Closed-form bounds for nonacene in the Hubbard model

The molecule is C₃₈H₂₂, with the SMILES c1ccc2cc3cc4cc5cc6cc7cc8cc9ccccc9cc8cc7cc6cc5cc4cc3cc2c1. Its 38 carbons, numbered in that order, have one π orbital each, and the 46 bonds are 1–2–…–38, 1–38, 4–37, 6–35, 8–33, 10–31, 12–29, 14–27, 16–25 and 18–23. The Hamiltonian is H = −t Σ hᵢⱼ + U Σ nᵢ↑nᵢ↓, where hᵢⱼ = Σσ (c†ᵢσ cⱼσ + h.c.) hops along a bond. Here t = 1 and U = 6, so energies are in units of t.

We bracket E₀, the lowest energy of this finite lattice model with 38 π electrons, from the bond graph and its spectrum. Working figures are rounded, while bounds come from interval arithmetic.

Bounds are rounded outwards (lower ones down, upper ones up), and working figures to the nearest. Gaps and percentages come from the printed bounds.

The graph is bipartite, with the 19 atoms 1, 3, 5, 7, 9, 11, 13, 15, 17, 19, 21, 23, 25, 27, 29, 31, 33, 35 and 37 on one sublattice and 19 on the other, so by Lieb's theorem the ground state has spin 0. Its adjacency matrix A has no zero eigenvalues, and the eigenvalues are ±x, with x = 2.53767, 2.46673, 2.35083, 2.19353, 2, 1.77748, 1.53767, 1.53655, 1.46673, 1.35083, 1.29496, 1.19353, 1.08982, 1 (twice), 0.77748, 0.53655, 0.29496 and 0.08982. Dropping the repulsion gives E₀ ≥ −2Σx ≥ −52.991.

Langer and Mattis's bound splits H − 57 by spin, into two copies of Tσ + 1.5Σsᵢ(nᵢσ − ½), where Tσ is one spin's hopping and sᵢ = 2nᵢ,−σ − 1 = ±1 is conserved. With s the diagonal matrix of those signs, each is at least −½tr√(A² + 2.25 − 1.5(As + sA)). Changing sign on one sublattice reverses only the last term, so by concavity it can be dropped:
E₀ ≥ 57 − tr√(A² + 2.25) ≈ 57 − 2(2.9478 + 2.8870 + 2.7886 + 2.6574 + 2.5000 + 2.3258 + 2.1481 + 2.1473 + 2.0979 + 2.0186 + 1.9816 + 1.9169 + 1.8541 + 2×1.8028 + 1.6895 + 1.5931 + 1.5287 + 1.5027) = −23.3814, and the certified bound is E₀ ≥ −23.382.

Counting closed walks avoids the eigenvalues. From tr A² = 92, Jensen's inequality gives E₀ ≥ 57 − 38√(46/19 + 2.25) ≥ −25.128. The graph has 46 bonds, 70 two-bond paths, 102 three-bond paths, 16 three-armed stars and nine 6-cycles, so tr A⁴ = 2×46 + 4×70 = 372 and tr A⁶ = 2×46 + 12×70 + 6×102 + 12×16 + 12×9 = 1844. The Gauss rule with these moments of y = x² has nodes at the roots of 709y² − 4481y + 3908, 1.04487 and 5.27530, with weights 25.63837 and 12.36163. It can only overestimate √(y + 2.25), whose fourth derivative is negative, so E₀ ≥ −23.449, which recovers 96% of the 1.746 that Jensen lost.

For upper bounds, let the two spins fill the negative levels of −A with opposite staggered potentials ±Δ. At Δ = 2.6, with ω = √(x² + Δ²), each eigenvalue ±x contributes −x²/ω to the hopping energy and Δ/ω to the total staggered moment.

x | eigenvalues | ω | x²/ω | Δ/ω
2.53767 | 2 | 3.63315 | 1.77250 | 0.71563
2.46673 | 2 | 3.58396 | 1.69777 | 0.72545
2.35083 | 2 | 3.50520 | 1.57663 | 0.74176
2.19353 | 2 | 3.40170 | 1.41446 | 0.76432
2.00000 | 2 | 3.28024 | 1.21942 | 0.79262
1.77748 | 2 | 3.14951 | 1.00315 | 0.82553
1.53767 | 2 | 3.02067 | 0.78275 | 0.86074
1.53655 | 2 | 3.02010 | 0.78176 | 0.86090
1.46673 | 2 | 2.98518 | 0.72066 | 0.87097
1.35083 | 2 | 2.92997 | 0.62279 | 0.88738
1.29496 | 2 | 2.90464 | 0.57733 | 0.89512
1.19353 | 2 | 2.86086 | 0.49793 | 0.90882
1.08982 | 2 | 2.81917 | 0.42130 | 0.92226
1.00000 | 4 | 2.78568 | 0.35898 | 0.93334
0.77748 | 2 | 2.71376 | 0.22274 | 0.95808
0.53655 | 2 | 2.65479 | 0.10844 | 0.97936
0.29496 | 2 | 2.61668 | 0.03325 | 0.99363
0.08982 | 2 | 2.60155 | 0.00310 | 0.99940

The hopping energy is −28.34788, and the moment per atom is m = 0.872034. Each atom's double occupancy is (1 − mᵢ²)/4, and uneven moments only lower the total, so this spin-density wave's repulsion is at most 57(1 − m²) ≈ 13.65473, and E₀ ≤ −14.693. A self-consistent unrestricted determinant reaches −14.726, with |n↑ − n↓| = 0.89 (1, 2, 3, 5, 7, 9, 11, 13, 15, 17, 19, 20, 21, 22, 24, 26, 28, 30, 32, 34, 36, 38) and 0.84 (4, 6, 8, 10, 12, 14, 16, 18, 23, 25, 27, 29, 31, 33, 35, 37) on the atoms in brackets.

A product of singlets puts the six-electron ground state on the hexagons {1, 2, 3, 4, 37, 38}, {6, 7, 8, 33, 34, 35}, {10, 11, 12, 29, 30, 31}, {14, 15, 16, 25, 26, 27} and {18, 19, 20, 21, 22, 23} (at most −2.6485 each), and leaves one electron on each of atoms 5, 9, 13, 17, 24, 28, 32 and 36. The other 16 bonds average to zero, so E₀ ≤ −13.242.

With the unrestricted determinant, −23.382 ≤ E₀ ≤ −14.726, a gap of 59% of that state's binding energy from separate atoms. Redoing the closed-form constructions at other U, with Δ retuned (to 0, the free determinant, for U ≤ 1), gives:

U | E₀ ≥ | ≤ spin-density wave | ≤ product of singlets | gap to the best of these
0.5 | −48.624 | −48.240 | −36.375 | 0.80%
1 | −44.834 | −43.490 | −33.005 | 3.1%
2 | −38.502 | −34.138 | −27.046 | 13%
4 | −29.406 | −21.010 | −18.343 | 40%
8 | −19.212 | −11.221 | −10.240 | 71%
16 | −10.867 | −5.713 | −5.301 | 90%